A Delsarte–Yudin test of the axes through an eigenspace embedding of the block graph of a Steiner system S(2, 3, 13) as a ground state of exp(−2r)/r on ℝP¹²

N = 26 undirected axes in ℝ¹³ act as classical particles. Two at an angle θ have the distance r = sin θ. The energy E sums exp(−2r)/r over all 325 pairs, and E₀ is its minimum. The candidate is the axes through the vertices of the block graph of a Steiner system S(2, 3, 13), which is distance-regular with intersection array {15, 6; 1, 9}, projected on the eigenspace −3 of its adjacency matrix and normalized.

Bounds are rounded outwards (lower ones down, upper ones up).

A vertex has 15, 10 others at graph distances 1, 2. The eigenvalue equation for the inner products t_i at distance i reads 15t₁ = −3, 1 + 8t₁ + 6t₂ = −3t₁, so they are −1/5, 1/5. Their squares sum to 2 over all vertices, which confirms the dimension 26/2 = 13. For axes these inner products are squared.

Write exp(−2r)/r as f(t), with t = cos²θ. The zonal polynomials of ℝP¹² are P₁ = (13t − 1)/12, P₂ = (85t² − 30t + 1)/56, P₃ = (2261t³ − 1615t² + 255t − 5)/896, … Decimals are calculated from unrounded values, and then rounded.
t | partners n | f | P₁ | P₂ | P₃
1/25 | 25 | 0.14382172 | −1/25 | −1/875 | 337/109375
So E/N = ½ Σ n f = 1.7977715. The candidate's structure factors S_k = 1 + Σ n P_k are S₁ = 0, S₂ = 34/35, S₃ = 4712/4375, so it's a 1-design. Any configuration's S_k are sums of squares, and for h = Σ c_k P_k,
2E/N = 26c₀ − h(1) + Σ n (f − h) + Σ_(k≥1) c_k S_k.
A bound needs h ≤ f and c₁, c₂, … ≥ 0.

Equality needs h to touch f at the candidate's value of t, tangentially. That takes degree 1, which the design's strength covers. At t = 1/25, f = 0.14382172 and f′ = 0.22169458, so the tangent is h = 0.15200737 + 0.20464115 P₁. The slack f − h = (t − 1/25)² f⁽²⁾(ξ)/2 is nonnegative, like every derivative of f.

Hence E₀/N ≥ (26c₀ − h(1))/2 ≈ (26 × 0.15200737 − 0.3566485)/2. Both slack sums vanish exactly on the candidate, so it is a ground state, and 1.797771 ≤ E₀/N ≤ 1.797772. Newton's products have no negative coefficient on P₁, P₂, …, so the proof works for every f with nonnegative derivatives: the candidate is universally optimal in Cohn and Kumar's sense.